The low levels of HeH₈⁹⁺ as a heptagonal umbrella

Nucleus 1 (charge 1) is at (0,0,0); nuclei 2–8 (charge 1) are at height z = −0.6, 1.38 from the z axis, at azimuths 0°, 360/7°, …, 2160/7°; nucleus 9 (charge 2) is at (0,0,1.2). They are held fixed. An electron in ℝ³, at distances r₁, …, r₉ from them, has H = −½Δ − 1/r₁ − … − 1/r₈ − 2/r₉ in atomic units. Which levels lie below −3.38, and in what order?

Bounds are rounded outwards (lower ones down, upper ones up). Gaps come from the printed bounds.

The point group C₇v makes the sites within {2–8} equivalent. Its 5 symmetry sectors are named here by a function that belongs to each, about the centroid, (s) being the invariant one and φ the azimuth; (x,y), (xy) and (cos 3φ) are 2-fold. The second level of (s) is called 2(s). One s orbital on each of the 9 sites spans 3×(s), (x,y), (xy) and (cos 3φ), and the 27 p orbitals span 4×(s), 5×(x,y), 3×(xy), 3×(cos 3φ) and (sin 7φ).

The table gives the distances Rᵢⱼ and, from their unrounded values, the potential of the other charges Zⱼ and ⟨H⟩ (rounded up) in each nucleus's own 1s orbital.
site | to 1 | to 2–8 | to 9 | Σ Zⱼ/Rᵢⱼ | 1s energy
1 | – | 1.50 (×7) | 1.2 | 6.32 | −5.91
2 | 1.50 | 1.20 (×2), 2.16 (×2), 2.69 (×2) | 2.27 | 4.89 | −4.88
9 | 1.2 | 2.27 (×7) | – | 3.92 | −5.89

By Birman–Schwinger, the levels below −(2.6)²/2 are as many as the eigenvalues above 2.6 of Σ ZᵢPᵢₙ/n, where Zᵢ is site i's charge and Pᵢₙ projects on its shell n of Sturmians (hydrogen orbitals with exponent 2.6) in the inner product of −½Δ + 3.38. Past shell N, replacing 1/n by 0 can only lower that count, and by 1/(N+1) only raise it. The larger count is finite once 10/(N+1) < 2.6, from N = 3 on. Interval arithmetic gives these numbers of levels in each sector, and of states in all:
N | (s) | (x,y) | (xy) | others | states | time
2 | ≥1 | ≥0 | ≥0 | ≥0 | ≥1 | 5 ms
3 | 1–15 | 0–10 | 0–6 | 0–5 | 1–57 | 20 ms
4 | 2–6 | 1–2 | 0–1 | 0–1 | 4–14 | 20 ms
6 | 4 | 2 | 1 | 0 | 10 | 40 ms
So exactly 10 states, not counting spin, lie below −3.38.

Moving the exponent from 2.6 until a count changes encloses each level E.
level | N=4 (90 ms) | N=8 (0.3 s) | N=13 (2.9 s) | functions | last gap/(−E)
1(s) | [−7.00, −6.05] | [−6.667, −6.620] | [−6.652, −6.639] | 679 | 0.2%
2(s) | [−6.32, −4.39] | [−5.74, −5.58] | [−5.688, −5.649] | 679 | 0.7%
3(s) | [−4.90, −3.06] | [−4.416, −4.330] | [−4.389, −4.367] | 679 | 0.5%
4(s) | [−4.30, −2.71] | [−4.015, −3.960] | [−3.998, −3.984] | 679 | 0.4%
1(x,y) | [−5.52, −4.33] | [−5.330, −5.299] | [−5.3216, −5.3149] | 1061 | 0.1%
2(x,y) | [−4.08, −2.52] | [−3.809, −3.785] | [−3.8029, −3.7993] | 1061 | 0.09%
1(xy) | [−4.65, −2.72] | [−4.231, −4.175] | [−4.2161, −4.2061] | 1045 | 0.2%
Of 14 pairs of levels in different sectors, these columns order 5, 14 and 14. N = 13 proves 1(s) < 2(s) < 1(x,y) < 3(s) < 1(xy) < 4(s) < 2(x,y).

The first excitation, to 2(s), costs between 0.951 and 1.01.

With all lengths times 2, N = 13 gives 1(s) in [−4.1, −3.9], 2(s) in [−3.602, −3.565], 1(x,y) in [−3.157, −3.143], 3(s) in [−3.067, −3.035], 1(xy) in [−2.830, −2.806], 4(s) in [−2.658, −2.634] and 2(x,y) in [−2.5643, −2.5551]. So these levels have the same order at both sizes.